Ground-state bootstrap of a Fermi–Pasta–Ulam–Tsingou chain with fixed ends

On the whole of ℝ⁴, with ħ = 1, H = ½(p_x² + p_y² + p_z² + p_w²) + V and
  V = 0.5[x² + (y − x)² + (z − y)² + (w − z)² + w²] + 0.1[x⁴ + (y − x)⁴ + (z − y)⁴ + (w − z)⁴ + w⁴].
Bound the ground energy E₀ on both sides.

Bounds, including derived ones, are rounded outwards (lower ones down, upper ones up). Widths, growth factors and percentages come from the printed numbers, and keep two significant digits.

Expanded, V = 0.2x⁴ − 0.4x³y + 0.6x²y² − 0.4xy³ + 0.2y⁴ − 0.4y³z + 0.6y²z² − 0.4yz³ + 0.2z⁴ − 0.4z³w + 0.6z²w² − 0.4zw³ + 0.2w⁴ + x² − xy + y² − yz + z² − zw + w². The ground state is invariant under (x, y, z, w) → (−x, −y, −z, −w) and (x, y, z, w) → (w, z, y, x). The partial derivatives of V are
  V_x = 0.8x³ − 1.2x²y + 1.2xy² − 0.4y³ + 2x − y
  V_y = −0.4x³ + 1.2x²y − 1.2xy² + 0.8y³ − 1.2y²z + 1.2yz² − 0.4z³ − x + 2y − z
  V_z = −0.4y³ + 1.2y²z − 1.2yz² + 0.8z³ − 1.2z²w + 1.2zw² − 0.4w³ − y + 2z − w
  V_w = −0.4z³ + 1.2z²w − 1.2zw² + 0.8w³ − z + 2w
Stationarity, ⟨[H, O]⟩ = 0, gives
  O = xp_x: ⟨p_x²⟩ = 0.8⟨x⁴⟩ − 1.2⟨x³y⟩ + 1.2⟨x²y²⟩ − 0.4⟨xy³⟩ + 2⟨x²⟩ − ⟨xy⟩
  O = yp_y: ⟨p_y²⟩ = −0.4⟨x³y⟩ + 1.2⟨x²y²⟩ − 1.2⟨xy³⟩ + 0.8⟨y⁴⟩ − 1.2⟨y³z⟩ + 1.2⟨y²z²⟩ − 0.4⟨yz³⟩ − ⟨xy⟩ + 2⟨y²⟩ − ⟨yz⟩
  O = xp_y − yp_x: −0.4⟨x⁴⟩ + 0.4⟨x³y⟩ − 0.4⟨xy³⟩ − 1.2⟨xy²z⟩ + 1.2⟨xyz²⟩ − 0.4⟨xz³⟩ + 0.4⟨y⁴⟩ − ⟨x²⟩ − ⟨xz⟩ + ⟨y²⟩ = 0
  O = xp_z − zp_x: −0.8⟨x³z⟩ + 1.2⟨x²yz⟩ − 0.4⟨xy³⟩ − 1.2⟨xyz²⟩ + 0.8⟨xz³⟩ − 1.2⟨xz²w⟩ + 1.2⟨xzw²⟩ − 0.4⟨xw³⟩ + 0.4⟨y³z⟩ − ⟨xy⟩ − ⟨xw⟩ + ⟨yz⟩ = 0
  O = yp_w − wp_y: 0.4⟨x³w⟩ − 1.2⟨x²yw⟩ + 1.2⟨xy²w⟩ − 0.8⟨y³w⟩ + 1.2⟨y²zw⟩ − 0.4⟨yz³⟩ − 1.2⟨yzw²⟩ + 0.8⟨yw³⟩ + 0.4⟨z³w⟩ + ⟨xw⟩ − ⟨yz⟩ + ⟨zw⟩ = 0
  O = zp_w − wp_z: 0.4⟨y³w⟩ − 1.2⟨y²zw⟩ + 1.2⟨yz²w⟩ − 0.4⟨z⁴⟩ + 0.4⟨z³w⟩ − 0.4⟨zw³⟩ + 0.4⟨w⁴⟩ + ⟨yw⟩ − ⟨z²⟩ + ⟨w²⟩ = 0
So E₀ = ⟨ε⟩, with ε = 0.6x⁴ − 1.2x³y + 1.8x²y² − 1.2xy³ + 0.6y⁴ − 1.2y³z + 1.8y²z² − 1.2yz³ + 0.6z⁴ − 1.2z³w + 1.8z²w² − 1.2zw³ + 0.6w⁴ + 2x² − 2xy + 2y² − 2yz + 2z² − 2zw + 2w².

Every state has ⟨O†O⟩ ≥ 0, and the ground state also has ⟨O†[H, O]⟩ ≥ 0, as O cannot lower its energy. For O = ∂_x + W, with a polynomial W, these are ⟨P⟩ ≥ 0 and ⟨N⟩ ≥ 0, where
  P = xV_x + W² − W_x, N = ½V_xx − 2WV_x + 0.5|∇W|², and likewise in the other variables.

From below:
  O = ∂_x + 1.5x − 0.4y − 0.1z: P₁ = 0.8x⁴ − 1.2x³y + 1.2x²y² − 0.4xy³ + 4.25x² − 2.2xy − 0.3xz + 0.16y² + 0.08yz + 0.01z² − 1.5
  O = ∂_y − 0.4x + 1.4y − 0.4z − 0.1w: P₂ = −0.4x³y + 1.2x²y² − 1.2xy³ + 0.8y⁴ − 1.2y³z + 1.2y²z² − 0.4yz³ + 0.16x² − 2.12xy + 0.32xz + 0.08xw + 3.96y² − 2.12yz − 0.28yw + 0.16z² + 0.08zw + 0.01w² − 1.4
  O = ∂_z − 0.1x − 0.4y + 1.4z − 0.4w: P₃ = −0.4y³z + 1.2y²z² − 1.2yz³ + 0.8z⁴ − 1.2z³w + 1.2z²w² − 0.4zw³ + 0.01x² + 0.08xy − 0.28xz + 0.08xw + 0.16y² − 2.12yz + 0.32yw + 3.96z² − 2.12zw + 0.16w² − 1.4
  O = ∂_w − 0.1y − 0.4z + 1.5w: P₄ = −0.4z³w + 1.2z²w² − 1.2zw³ + 0.8w⁴ + 0.01y² + 0.08yz − 0.3yw + 0.16z² − 2.2zw + 4.25w² − 1.5
  ε − 0.5P₁ − 0.5P₂ − 0.5P₃ − 0.5P₄ = 0.2x⁴ − 0.4x³y + 0.6x²y² − 0.4xy³ + 0.2y⁴ − 0.4y³z + 0.6y²z² − 0.4yz³ + 0.2z⁴ − 0.4z³w + 0.6z²w² − 0.4zw³ + 0.2w⁴ − 0.21x² + 0.12xy + 0.13xz − 0.08xw − 0.145y² + 0.04yz + 0.13yw − 0.145z² + 0.12zw − 0.21w² + 2.9
This is 2.72 plus a sum of squares, whose exact Gram matrix has size 11.
Hence E₀ ≥ 2.72.

From above:
  O = ∂_x + 1.9x: N₅ = −3.04x⁴ + 4.56x³y − 4.56x²y² + 1.52xy³ − 6.4x² + 2.6xy + 0.6y² + 2.805
  O = ∂_y + 1.9y: N₆ = 1.52x³y − 4.56x²y² + 4.56xy³ − 3.04y⁴ + 4.56y³z − 4.56y²z² + 1.52yz³ + 0.6x² + 2.6xy − 6.4y² + 2.6yz + 0.6z² + 2.805
  O = ∂_z + 1.9z: N₇ = 1.52y³z − 4.56y²z² + 4.56yz³ − 3.04z⁴ + 4.56z³w − 4.56z²w² + 1.52zw³ + 0.6y² + 2.6yz − 6.4z² + 2.6zw + 0.6w² + 2.805
  O = ∂_w + 1.9w: N₈ = 1.52z³w − 4.56z²w² + 4.56zw³ − 3.04w⁴ + 0.6z² + 2.6zw − 6.4w² + 2.805
  −ε − 0.3N₅ − 0.3N₆ − 0.3N₇ − 0.3N₈ = 0.312x⁴ − 0.624x³y + 0.936x²y² − 0.624xy³ + 0.312y⁴ − 0.624y³z + 0.936y²z² − 0.624yz³ + 0.312z⁴ − 0.624z³w + 0.936z²w² − 0.624zw³ + 0.312w⁴ − 0.26x² + 0.44xy − 0.44y² + 0.44yz − 0.44z² + 0.44zw − 0.26w² − 3.366
This equals −3.62 + vᵀGv, where the positive pivots of G's Gaussian elimination show that it is a sum of squares:
  v = (w², zw, z², yz, y², xy, x², 1), G = [0.312, −0.312, 0.14, 0, 0, 0, 0, −0.13; −0.312, 0.656, −0.312, 0, 0, 0, 0, 0.22; 0.14, −0.312, 0.312, −0.312, 0.16, 0, 0, −0.22; 0, 0, −0.312, 0.616, −0.312, 0, 0, 0.22; 0, 0, 0.16, −0.312, 0.312, −0.312, 0.14, −0.22; 0, 0, 0, 0, −0.312, 0.656, −0.312, 0.22; 0, 0, 0, 0, 0.14, −0.312, 0.312, −0.13; −0.13, 0.22, −0.22, 0.22, −0.22, 0.22, −0.13, 0.254], pivots ≈ 0.31, 0.34, 0.16, 0.019, 0.15, 0.021, 0.15, 0.012
Hence E₀ ≤ 3.62.

Give weight 1 to x, y, z and w and weight 2 to each momentum. Both conditions, for all O up to a total weight, and stationarity, for products of two such O, form a semidefinite program in the moments. Its least and greatest ⟨H⟩ bound E₀, and its duals are checked exactly. The width between the bounds is relative to the zero-point energy, E₀ − min V ≈ 3.00.

constraints | free moments | lower | upper | width | seconds
⟨V⟩ with position moments only | 25 | 0 | none | — | 0.05
weight 2, without ⟨O†[H, O]⟩ ≥ 0 | 23 | 2.79 | none | — | 0.06
weight 2 (19 operators) | 23 | 2.79 | 3.30 | 0.17 | 0.08
weight 3 (55 operators) | 79 | 2.99620 | 3.0047 | 0.0028 | 0.9
weight 4 (140 operators) | 209 | 2.99661661 | 2.996648 | 1.0×10⁻⁵ | 15

Trial states give E₀ ≤ 3.231 (Hartree product) and E₀ ≤ 2.99661761 (15 oscillator states a variable). The bootstrap's upper bound passes the first at weight 3.

With constraints left out at weight 3, each bound's distance from the opposite end of the best interval, [2.99661661, 2.99661761], grows by the factor in brackets:

restriction | lower | upper
no O above weight 2 mixes three variables | 2.99612 (×1.2) | 3.0048 (×1.0)
⟨O†O⟩ only without momenta | 1.90 (×2600) | 3.22 (×28)
⟨O†[H, O]⟩ ≥ 0 only to weight 2, stationarity kept | 2.79 (×490) | 3.30 (×38)
no O of weight 3 acts on x or w | 2.88 (×280) | 3.17 (×21)
no O of weight 3 acts on y or z | 2.86 (×330) | 3.19 (×24)

The same constraints bound other means. The further columns are uncertified.

mean of | certified at weight 3 | a loose optimum at weight 2, without ⟨O†[H, O]⟩ ≥ 0 | Hartree product state
x² | [0.3433, 0.3457] | 0.38 | 0.29
y² | [0.3954, 0.3992] | 0.45 | 0.27
xy | [0.1256, 0.1280] | 0.14 | 0 within 10⁻⁴
yw | [0.0651, 0.0672] | 0.073 | 0 within 10⁻⁴
x⁴ | [0.345, 0.357] | 0.15 | 0.24
p_x² | [0.8250, 0.8284] | 0.74 | 0.87

O = 0.66x + y + z + 0.66w − 0.01x³ − 0.02x²y − 0.02zw² − 0.01w³ has zero mean, ⟨O[H, O]⟩ ≤ 1.4027 and ⟨O²⟩ ≥ 1.8797, so E₁ − E₀ ≤ 0.747 (diagonalization gives 0.742). The variance of y is at least 0.395, so the dipole sum rule makes its polarizability at least 4 × 0.395² ≥ 0.624. A Gaussian with variances 0.29, 0.27, 0.27 and 0.29 gives E₀ ≤ 3.235, above the best upper bound by 7.9% of the zero-point energy.